Ranking eight arrangements of BLiH⁷⁺ at R = 0.8 bohr

Two electrons move in the continuum around fixed charges Z = 5, 3 and 1. In atomic units Ĥ is the sum of h = −∇²/2 − ΣZ/r for each electron and the Coulomb energies among the electrons and among the centres. With R = 0.8, the shapes are:
(a) B, Li and H lie on a line in that order, with spacings R and 2R (C∞v)
(b) Li and H are each a distance R from B, at an angle of 90° (Cs)
(c) B and Li are each a distance R from H, at an angle of 90° (Cs)
(d) B and H are each a distance R from Li, at an angle of 90° (Cs)
(e) Li and H are each a distance R from B, at an angle of 120° (Cs)
(f) B and Li are each a distance R from H, at an angle of 120° (Cs)
(g) B and H are each a distance R from Li, at an angle of 120° (Cs)
(h) B, Li and H form an equilateral triangle of side R (Cs)
How are their lowest singlets and triplets ordered?

Bounds are rounded outwards (lower ones down, upper ones up). Widths come from the printed bounds.

Each shape's own Coulomb energy, and certified bounds on its lowest one-electron levels, are:

shape | centres' energy | lower bounds on the levels of h
(a) | 15/0.8 + 3/1.6 + 5/2.4 ≈ 22.708 | 1σ −16.803, 2σ −10.538, 1π −6.646
(b) | 5/0.8 + 15/0.8 + 3/1.1314 ≈ 27.652 | 1a′ −17.625, 2a′ −10.882, 3a′ −7.749
(c) | 3/0.8 + 5/0.8 + 15/1.1314 ≈ 23.258 | 1a′ −16.484, 2a′ −10.340, 3a′ −7.120
(d) | 3/0.8 + 15/0.8 + 5/1.1314 ≈ 26.919 | 1a′ −17.310, 2a′ −11.186, 3a′ −7.406
(e) | 5/0.8 + 15/0.8 + 3/1.386 ≈ 27.165 | 1a′ −17.600, 2a′ −10.742, 3a′ −7.526
(f) | 3/0.8 + 5/0.8 + 15/1.3856 ≈ 20.83 | 1a′ −15.967, 2a′ −9.704, 3a′ −6.775
(g) | 3/0.8 + 15/0.8 + 5/1.386 ≈ 26.108 | 1a′ −17.125, 2a′ −11.135, 3a′ −7.108
(h) | 3/0.8 + 5/0.8 + 15/0.8 = 28.75 | 1a′ −17.687, 2a′ −11.242, 3a′ −7.823

The electrons' repulsion is positive, so filling those levels gives a lower bound, called bare. Bazley's bound restores part of the repulsion, by the Cauchy–Schwarz inequality 1/r₁₂ ≥ (Q r₁₂ Q)⁻¹ on a set Q of orbital pairs. Correlated Gaussians give the upper bound. If that lies below Bazley's bound ρ on the next level of the same symmetry (or a later one, if several are treated together), their residual, weighted by the inverse kinetic energy, gives a third lower bound (Temple and Lehmann). The lowest singlet has no node and so is totally symmetric, while for other spins the lower bounds are taken over every symmetry and Gaussians are tried in the likeliest. The leading configurations' weights are uncertified. Energies below include the centres' own, unrounded. Each enclosure's width is divided by the difference between the table's highest and lowest upper bounds, and braces group overlapping enclosures.

singlet | lowest found | bare | Bazley | best enclosure | width
(a) | ¹Σ⁺ (1σ)² 98% | −10.898 | −8.296 | [−8.0382540, −8.0382213] | 0.00074%
(b) | ¹A′ (1a′)² 98% | −7.599 | −4.976 | [−4.7128000, −4.7127426] | 0.0013%
(c) | ¹A′ (1a′)² 98% | −9.710 | −7.080 | [−6.7446438, −6.7445943] | 0.0011%
(d) | ¹A′ (1a′)² 98% | −7.701 | −5.106 | [−4.8222718, −4.8222129] | 0.0013%
(e) | ¹A′ (1a′)² 98% | −8.035 | −5.418 | [−5.1333373, −5.1332855] | 0.0012%
(f) | ¹A′ (1a′)² 98% | −11.109 | −8.450 | [−8.1419359, −8.1419043] | 0.00072%
(g) | ¹A′ (1a′)² 98% | −8.142 | −5.570 | [−5.3046295, −5.3045786] | 0.0012%
(h) | ¹A′ (1a′)² 98% | −6.624 | −4.012 | [−3.7225510, −3.7224832] | 0.0015%

So (f) < (a) < (c) < (g) < (e) < (d) < (b) < (h), with (f) the lowest of these by at least 0.1036503. Of 28 comparisons with the upper bounds, the bare bounds settle 9, Bazley's 25 and the best 28. Without the centres' energy the order is (h) < (b) < (e) < (d) < (g) < (a) < (c) < (f).

triplet | lowest found | bare | Bazley | best enclosure | width
(a) | ³Σ⁺ 1σ 2σ over 99% | −4.633 | −3.413 | [−3.3889308, −3.3888557] | 0.0015%
(b) | ³A′ 1a′ 2a′ over 99% | −0.856 | 0.384 | [0.414536, 0.414843] | 0.0060%
(c) | ³A′ 1a′ 2a′ over 99% | −3.566 | −2.588 | [−2.534947, −2.534731] | 0.0042%
(d) | ³A′ 1a′ 2a′ over 99% | −1.577 | −0.354 | [−0.307709, −0.307496] | 0.0042%
(e) | ³A′ 1a′ 2a′ over 99% | −1.177 | 0.034 | [0.083091, 0.083394] | 0.0060%
(f) | ³A′ 1a′ 2a′ over 99% | −4.846 | −4.007 | [−3.960507, −3.960229] | 0.0055%
(g) | ³A′ 1a′ 2a′ over 99% | −2.152 | −0.945 | [−0.922382, −0.922178] | 0.0040%
(h) | ³A′ 1a′ 2a′ over 99% | −0.179 | 1.069 | [1.127357, 1.127640] | 0.0056%

So (f) < (a) < (c) < (g) < (d) < (e) < (b) < (h), with (f) the lowest of these by at least 0.5712982. Of 28 comparisons with the upper bounds, the bare bounds settle 19, Bazley's 28 and the best 28. Without the centres' energy the order is (h) < (b) < (d) < (e) < (g) < (a) < (c) < (f).